Two-electron density-matrix bounds for triplet germylene (GeH₂) with H1–Ge–H2 at 150°, (6e, 6o)

The model geometry, chosen for the triplet, is C2v, with these bond lengths in Å: each Ge–H 1.54. Angle: H1–Ge–H2 120°. From there the angle H1–Ge–H2 is set to 150°. H is the Coulomb Hamiltonian of 6 electrons in the 6 natural orbitals of a ³B₁ CASSCF/cc-pVDZ solution, with 14 inner orbitals (7 a₁, 1 a₂, 3 b₁, 3 b₂) kept full. This finite model is defined by its integrals in double precision, and its lower bounds say nothing about the continuum.

Orbitals (C2v labels; main atomic weights):
1 (a₁): σ(Ge–H); Ge 4s 56%, H 1s 41%
2 (b₂): σ(Ge–H); H 1s 54%, Ge 4p 45%
3 (b₁): Ge 4pπ
4 (a₁): on Ge; Ge 4p 72%, Ge 4s 18%
5 (a₁): σ*(Ge–H); H 1s 47%, Ge 4s 25%
6 (b₂): σ*(Ge–H); Ge 4p 52%, H 1s 44%

The determinant Φ with occupations |221100⟩ and unpaired spins up lies at −2076.4093 hartree. E is H's lowest triplet eigenvalue, in millihartree (mEh) from there, and −E will be called the correlation energy. How closely does each positivity condition bound E, and what does it forbid?

Energy bounds are rounded outwards (lower ones down, upper ones up). The gaps and percentages that follow come from the printed numbers, and are rounded down where marked ≥.

⟨H⟩ is linear in the one- and two-electron density matrices (the moments), so its minimum under conditions that every state obeys is a lower bound, here certified in interval arithmetic. The minimizing moments are called the optimum. With annihilators a, occupations n = a†a and their total N, ⟨B†B⟩ ≥ 0 for any linear combination B of monomials aa (D), a†a† (Q) or a†a (G). For aaa (T1) or a†aa (T2), the three-electron terms cancel in ⟨B†B + BB†⟩ ≥ 0. With S_z = S = 1, the sum rules are ⟨X(N↑ − 4)⟩ = ⟨X(N↓ − 2)⟩ = ⟨XS₊⟩ = 0 for X = 1 or a†a. They fix 6 ↑↑, 8 ↑↓ and 1 ↓↓ electron pairs, and 1, 8 and 6 hole pairs. The 314 distinct moments fill blocks of these sizes.
operators | A₁ | A₂ | B₁ | B₂
D, Q, ΔS_z = 0 | 14 | 4 | 6 | 12
D, Q, ΔS_z = ±1 | 4 | 2 | 3 | 6
G, ΔS_z = 0 | 28 | 8 | 12 | 24
G, ΔS_z = ±1 | 14 | 4 | 6 | 12
T1, ΔS_z = ±1/2 | 27 | 18 | 17 | 28
T1, ΔS_z = ±3/2 | 4 | 6 | 4 | 6
T2, ΔS_z = ±1/2 | 99 | 54 | 57 | 96
T2, ΔS_z = ±3/2 | 27 | 18 | 17 | 28

H couples Φ by V = 92 mEh to a function with occupations |201120⟩ that lies Δ = 940 above it, so those two alone reach about Δ/2 − √(V² + Δ²/4) = −8.9. Full CI (51 ³B₁ functions) gives a state Ψ with the leading weights |221100⟩ 0.963, |201120⟩ 0.0094, |111111⟩ 0.0072, |121110⟩ 0.0048, |021120⟩ 0.0036, |201210⟩ 0.0028 and occupations 1.976, 1.960, 1.000, 0.999, 0.048, 0.017. Ψ proves E ≤ −36.5976 and is numerically exact, so a lower bound's gap to that is its own slack. Among cheaper upper bounds, CISD (32 functions) gives −35.99 and CISDT (48 functions) gives −36.31, with excitations counted by orbital occupations.

In the ladder, Pauli caps each spin orbital at one electron. An eigenvalue is the least value of a condition's mean square over B with coefficients of norm 1, and the last column has those below −10⁻⁵ of the next two conditions, at each optimum.
conditions | E ≥ | gap | gap over −E | seconds | eigenvalues
D | −2119 | 2082.4024 | 5690% | 0.07 | Q −2.0, G −6.5
D+Pauli | −994 | 957.4024 | 2616% | 0.08 | Q −0.97, G −3.2
DQ | −53.77 | 17.1724 | 47% | 0.1 | G −0.047, T1 −0.036
DG | −39.45 | 2.8524 | 7.8% | 0.1 | Q −0.0065, T1 −0.0084
DQG | −38.469 | 1.8714 | 5.1% | 0.2 | T1 −0.0036, T2 −0.0059
DQG+T1 | −36.7966 | 0.1990 | 0.54% | 0.3 | T2 −0.00035
DQG+T2 | −36.6022 | 0.0046 | 0.013% | 1.4 | –
DQG+T1+T2 | −36.6013 | 0.0037 | 0.010% | 1.6 | –

D alone lets orbital 2 [σ(Ge–H)] hold 2.98 electrons, and Pauli closes 54% of the D gap.

The D+Pauli optimum violates Q, for example on orbitals 2 [σ(Ge–H)] and 3 [Ge 4pπ]. For B = a†₂↑a†₃↑, B†B = (1−n₂↑)(1−n₃↑) = 1 − n₂↑ − n₃↑ + n₂↑n₃↑ has the rounded mean 0.000 in Ψ, but −0.806 in that optimum. In all, Q closes 98% of the D+Pauli gap. Imposing this inequality alone gives E ≥ −963, or 3.3% of the gain from Q. All of Q on these 2 orbitals gives E ≥ −963, or 3.3% of that gain.

The DQ optimum violates G, for example on orbitals 3 [Ge 4pπ] and 4 [on Ge]. Take B₁ = a†₃↑a₄↓ and B₂ = a†₄↑a₃↓.
rounded mean of | Ψ | DQ
B₁†B₁ = (1−n₃↑)n₄↓ = n₄↓ − n₃↑n₄↓ | 0.000 | 0.006
B₂†B₂ = n₃↓(1−n₄↑) = n₃↓ − n₃↓n₄↑ | 0.000 | 0.004
B₁†B₂ = a†₄↓a₃↑a†₄↑a₃↓ = −a†₄↑a†₄↓a₃↓a₃↑ | 0.000 | 0.017
In the last column the cross term's size exceeds the Cauchy–Schwarz limit √(0.006×0.004) = 0.005. For B = B₁ − B₂, ⟨B†B⟩ = 0.006 + 0.004 − 2×0.017 = −0.024, against 0.000 in Ψ. In all, G closes 89% of the DQ gap. Imposing this 2×2 block alone gives E ≥ −53.63, or 0.9% of the gain from G. All of G on these 2 orbitals gives E ≥ −53.38, or 2.5% of that gain.

The DG optimum violates Q, for example on orbitals 3 [Ge 4pπ] and 4 [on Ge]. For B = a†₃↑a†₄↑, B†B = (1−n₃↑)(1−n₄↑) = 1 − n₃↑ − n₄↑ + n₃↑n₄↑ has the rounded mean 0.000 in Ψ, but −0.002 in that optimum. In all, Q closes 34% of the DG gap. Imposing this inequality alone gives E ≥ −39.25, or 20% of the gain from Q. All of Q on these 2 orbitals gives E ≥ −39.25, or 20% of that gain.

The DQG optimum violates T1, for example on orbitals 1, 2 [σ(Ge–H)] and 5, 6 [σ*(Ge–H)]. Take B₁ = a₆↑a₂↓a₂↑ and B₂ = a₆↑a₅↑a₁↓ (braces are anticommutators).
rounded mean of | Ψ | DQG
{B₁†, B₁} = n₂↑n₂↓n₆↑ + (1−n₂↑)(1−n₂↓)(1−n₆↑) = 1 − n₂↑ − n₂↓ − n₆↑ + n₂↑n₂↓ + n₂↑n₆↑ + n₂↓n₆↑ | 0.0128 | 0.0107
{B₂†, B₂} = n₁↓n₅↑n₆↑ + (1−n₁↓)(1−n₅↑)(1−n₆↑) | 0.0012 | −0.0002
{B₁†, B₂} = [n₆↑ + (1−n₆↑)]a†₂↑a†₂↓a₅↑a₁↓ = a†₂↑a†₂↓a₅↑a₁↓ | −0.0029 | −0.0031
The last column's −0.0002 for B₂ is already impossible, and the cross term makes it worse. For B = B₁ + 3B₂, ⟨B†B + BB†⟩ = 0.0107 − 9×0.0002 − 6×0.0031 = −0.0097, against 0.0062 in Ψ. In all, T1 closes 89% of the DQG gap. Imposing this 2×2 block alone gives E ≥ −38.424, or 2.7% of the gain from T1. All of T1 on these 4 orbitals gives E ≥ −38.264, or 12% of that gain.

The DQG optimum violates T2, for example on orbitals 2 [σ(Ge–H)] and 5, 6 [σ*(Ge–H)]. Take B₁ = a†₂↓a₆↑a₅↑ and B₂ = a†₅↓a₆↑a₂↑.
rounded mean of | Ψ | DQG
{B₁†, B₁} = (1−n₂↓)n₅↑n₆↑ + n₂↓(1−n₅↑)(1−n₆↑) = n₂↓ − n₂↓n₅↑ − n₂↓n₆↑ + n₅↑n₆↑ | 0.9641 | 0.9664
{B₂†, B₂} = n₂↑(1−n₅↓)n₆↑ + (1−n₂↑)n₅↓(1−n₆↑) | 0.0109 | 0.0084
{B₁†, B₂} = −[n₆↑ + (1−n₆↑)]a†₅↑a†₅↓a₂↓a₂↑ = −a†₅↑a†₅↓a₂↓a₂↑ | 0.0952 | 0.0942
In the last column the cross term's size exceeds the Cauchy–Schwarz limit √(0.9664×0.0084) = 0.0901. For B = B₁ − 9B₂, ⟨B†B + BB†⟩ = 0.9664 + 81×0.0084 − 18×0.0942 = −0.0488, against 0.1334 in Ψ. In all, T2 closes 99.8% of the DQG gap. Imposing this 2×2 block alone gives E ≥ −38.449, or 1.1% of the gain from T2. All of T2 on these 3 orbitals gives E ≥ −38.428, or 2.2% of that gain.

The DQG+T1 optimum violates T2, for example on orbitals 3 [Ge 4pπ] and 5 [σ*(Ge–H)]. For B = a†₅↓a₃↓a₃↑, {B†, B} = n₃↑n₃↓(1−n₅↓) + (1−n₃↑)(1−n₃↓)n₅↓ = n₅↓ + n₃↑n₃↓ − n₃↑n₅↓ − n₃↓n₅↓ has the rounded mean 0.00000 in Ψ, but −0.00002 in that optimum. In all, T2 closes 98% of the DQG+T1 gap. Imposing this inequality alone gives E ≥ −36.7964, or 0.1% of the gain from T2. All of T2 on these 2 orbitals gives E ≥ −36.7964, or 0.1% of that gain.

The optima's moments, here and above, are uncertified. In this selection, n with no arrow counts both spins, and S is an orbital's spin.
rounded mean of | Ψ | DQG+T1+T2 | DQG+T1 | DQG | DQ
n₁ | 1.976 | 1.976 | 1.976 | 1.974 | 1.969
n₂ | 1.960 | 1.960 | 1.959 | 1.958 | 1.946
n₃ | 1.000 | 1.000 | 1.000 | 1.000 | 1.001
n₄ | 0.999 | 0.999 | 1.000 | 1.000 | 1.002
n₅ | 0.048 | 0.048 | 0.048 | 0.049 | 0.054
n₆ | 0.017 | 0.017 | 0.017 | 0.019 | 0.027
a†₅↑a†₅↓a₂↓a₂↑ | −0.095 | −0.095 | −0.095 | −0.094 | −0.109
a†₅↑a†₅↓a₁↓a₁↑ | −0.059 | −0.059 | −0.060 | −0.065 | −0.082
a†₆↑a†₆↓a₂↓a₂↑ | −0.041 | −0.041 | −0.041 | −0.046 | −0.083
S₃·S₄ | 0.246 | 0.246 | 0.245 | 0.244 | 0.243
S₅·S₆ | −0.007 | −0.007 | −0.007 | −0.006 | −0.005

So −36.6013 ≤ E ≤ −36.5976. CISD provably holds at least 35.99/38.469 ≥ 93.5% of the correlation energy by DQG, and 35.99/36.6013 ≥ 98.3% by DQG+T1+T2.